Band minimum with Rashba spin–orbit coupling and a Zeeman term, in a rectangular lattice with plane group pg

A spin-½ particle in the infinite plane has H = p² + 0.3 p₁σy − 0.3 p₂σx + 0.05 σz + V, where p₁ and p₂ are the components of −i∇ along ∇x and across it (on the side of ∇y), and

V = 1.5 C₁ + 1.5 C₂ − 1.5 C₃
C₁ = sin x sin y
C₂ = sin x cos y
C₃ = sin 2x sin y

The coordinates are the phases bᵢ·r of the cell's reciprocal basis, so ∇² = ∂x² + 2∂y², with energies in units of ħ²b₁²/2m. Reciprocal vectors G = (h, j) have integer entries, and |G|² = h² + 2j². Bound its least energy E₁ over all Bloch vectors. Γ is the point k = 0.

Bounds are rounded outwards (lower ones down, upper ones up), and squared distances are rounded up. Percentages come from the printed numbers.

Term by term V ≥ −(1.5×1 + 1.5×1 + 1.5×1) = −4.5, and subdividing the cell proves V ≥ v = −2.92. First bound E₀, the least energy of p² + V, whose eigenfunction is positive and so fully symmetric.

function | t = p² | mean square
f₁ = 1 | 0 | 1
f₂ = cos x | 1 | 1/2
f₃ = sin x sin y | 3 | 1/4
f₄ = sin x cos y | 3 | 1/4
f₅ = cos 2x | 4 | 1/2
f₆ = sin 2x sin y | 6 | 1/4
f₇ = cos 2y | 8 | 1/2
f₈ = sin 2y | 8 | 1/2
f₉ = cos 3x | 9 | 1/2
f₁₀ = cos x cos 2y | 9 | 1/4
f₁₁ = cos 2x cos 2y | 12 | 1/4
f₁₂ = cos 2x sin 2y | 12 | 1/4
f₁₃ = cos 3x cos 2y | 17 | 1/4

C₁f₁ = f₃
C₂f₁ = f₄
C₃f₁ = f₆
Vf₁ = 1.5 f₃ + 1.5 f₄ − 1.5 f₆
C₁f₃ = (1/4) f₁ − (1/4) f₅ − (1/4) f₇ + (1/4) f₁₁
C₂f₃ = (1/4) f₈ − (1/4) f₁₂
C₃f₃ = (1/4) f₂ − (1/4) f₉ − (1/4) f₁₀ + (1/4) f₁₃
Vf₃ = 0.375 f₁ − 0.375 f₂ − 0.375 f₅ − 0.375 f₇ + 0.375 f₈ + 0.375 f₉ + 0.375 f₁₀ + 0.375 f₁₁ − 0.375 f₁₂ − 0.375 f₁₃

Orthogonal to f₁ and f₃, p² + V ≥ t + v ≥ 1 − 2.92 = −1.92. So E = −1.985 is a lower bound if the Schur complement of p² + V − E on f₁ and f₃ is nonnegative. Each other function lowers that by at most the product of its couplings over t + v − E, which leaves [[a, b], [b, c]], with
a = 1.985 − 0.5625/2.065 − 0.5625/5.065 ≥ 1.6015
c = 1.24625 − 0.0703125/0.065 − 0.0703125/3.065 − 0.140625/7.065 − (27/256)/8.065 − 0.0703125/11.065 − (9/256)/16.065 ≥ 0.1
b = 0.375
As a > 0 and ac ≥ b², E₀ ≥ −1.985. From above, f₁ + u f₃ has energy (0.75 u + 0.75 u²)/(1 + 0.25 u²), and u = −0.47 gives E₀ ≤ −0.177. More functions give −0.47175 ≤ E₀ ≤ −0.47174.

Without V the least energy is min [p² − √(0.09 p² + 0.0025)] = −0.05, so E₁ ≥ −2.9700. Multiplying the minimizing spinor plane wave by that eigenfunction gives E₁ ≤ E₀ − 0.05 ≤ −0.5217. Completing squares, H = (p₁ + 0.15σy)² + (p₂ − 0.15σx)² − 0.045 + 0.05σz + V. A gauge field, even a matrix one, can't bring the kinetic energy below that of the spinor's modulus, so this diamagnetic inequality gives E₁ ≥ E₀ − 0.045 − 0.05 ≥ −0.5668. Or give a share s of p² to the spin terms and the rest to V, and add the two parts' least energies. These rows include the best of s = 0.1, 0.2, …, 0.9:

s | spin part ≥ | lattice part ≥ | E₁ ≥
0.2 | −0.1181 | −0.5842 | −0.7023
0.4 | −0.0674 | −0.7550 | −0.8224

V's symmetries, with the spin turned to match and time reversed for each reflection, leave 1/2 of the zone, a quadrilateral with corners X = (1/2, 0), X′ = (−1/2, 0), S = (1/2, 1/2) and S′ = (−1/2, 1/2). Keep 214 spinor waves, and use H ≥ p² − 0.3 |p| − 2.97 on the rest, with |p| ≥ |G| − max |k|, in a Schur complement at energy 0.8, to get a lower matrix. Cut the domain into cells, and let μ be the lower matrix's least eigenvalue at k, which is at most the lowest band there. For any point c, μ − |k − c|² is concave in k, so its least value at the corners bounds the whole cell. With rounded entries, eight triangles give E₁ ≥ −0.5685:

corners | μ there | c | squared distance to c | least difference
(0, 0), X′, (−1/4, 1/8) | −0.5343, −0.4548, −0.5022 | (−0.17, 0) | 0.0289, 0.1089, 0.0377 | −0.5637
(0, 0), (−1/4, 1/8), (0, 1/4) | −0.5343, −0.5022, −0.4885 | (−0.04, 0.08) | 0.0144, 0.0482, 0.0594 | −0.5504
(0, 1/4), X′, S′ | −0.4885, −0.4548, −0.2707 | (−0.25, 0.16) | 0.0787, 0.1137, 0.2937 | −0.5685
(0, 1/4), S, S′ | −0.4885, −0.2707, −0.2707 | (0, 0.41) | 0.0512, 0.2662, 0.2662 | −0.5397
(1/4, 1/8), (0, 0), (0, 1/4) | −0.5018, −0.5343, −0.4885 | (0.04, 0.08) | 0.0482, 0.0144, 0.0594 | −0.5500
X, (0, 0), (1/4, 1/8) | −0.4548, −0.5343, −0.5018 | (0.17, 0) | 0.1089, 0.0289, 0.0377 | −0.5637
X, (1/2, 1/4), (0, 1/4) | −0.4548, −0.4052, −0.4885 | (0.23, 0.14) | 0.1121, 0.0971, 0.0771 | −0.5669
(1/2, 1/4), S, (0, 1/4) | −0.4052, −0.2707, −0.4885 | (0.17, 0.25) | 0.1089, 0.2339, 0.0289 | −0.5174

Ritz's value at about (−0.003, 0), found by the bisection below, gives E₁ ≤ −0.534248. The slack is the distance to the best upper bound, as a share of E₀ − E₁ ≈ 0.0625. Now bisect the worst cell repeatedly, each half keeping its parent's bound if that is better. Here the corner values and distances aren't rounded.

method | E₁ ≥ | slack | time
diamagnetic | −0.5668 | 52% | –
sharing, s = 0.2 | −0.7023 | 269% | –
two triangles | −0.7547 | 353% | 81 ms
eight triangles | −0.5676 | 53% | 0.5 s
30 triangles | −0.5356 | 2.2% | 1.7 s
120 triangles | −0.534249 | 0.0016% | 6.0 s

So −0.534249 ≤ E₁ ≤ −0.534248. At Γ the band is at least −0.534247, so the minimum isn't there. The spin terms gain between 1.24 and 1.26 times what they do without V. At other couplings:

spin–orbit terms times | E₀ − E₁ | without V | a near-best k
0.5 | [0.0530, 0.0531] | 0.0500 | (0, 0)
1 | [0.0624, 0.0626] | 0.0500 | (−0.003, 0)
1.5 | [0.0840, 0.0841] | 0.0630 | (−0.18, 0)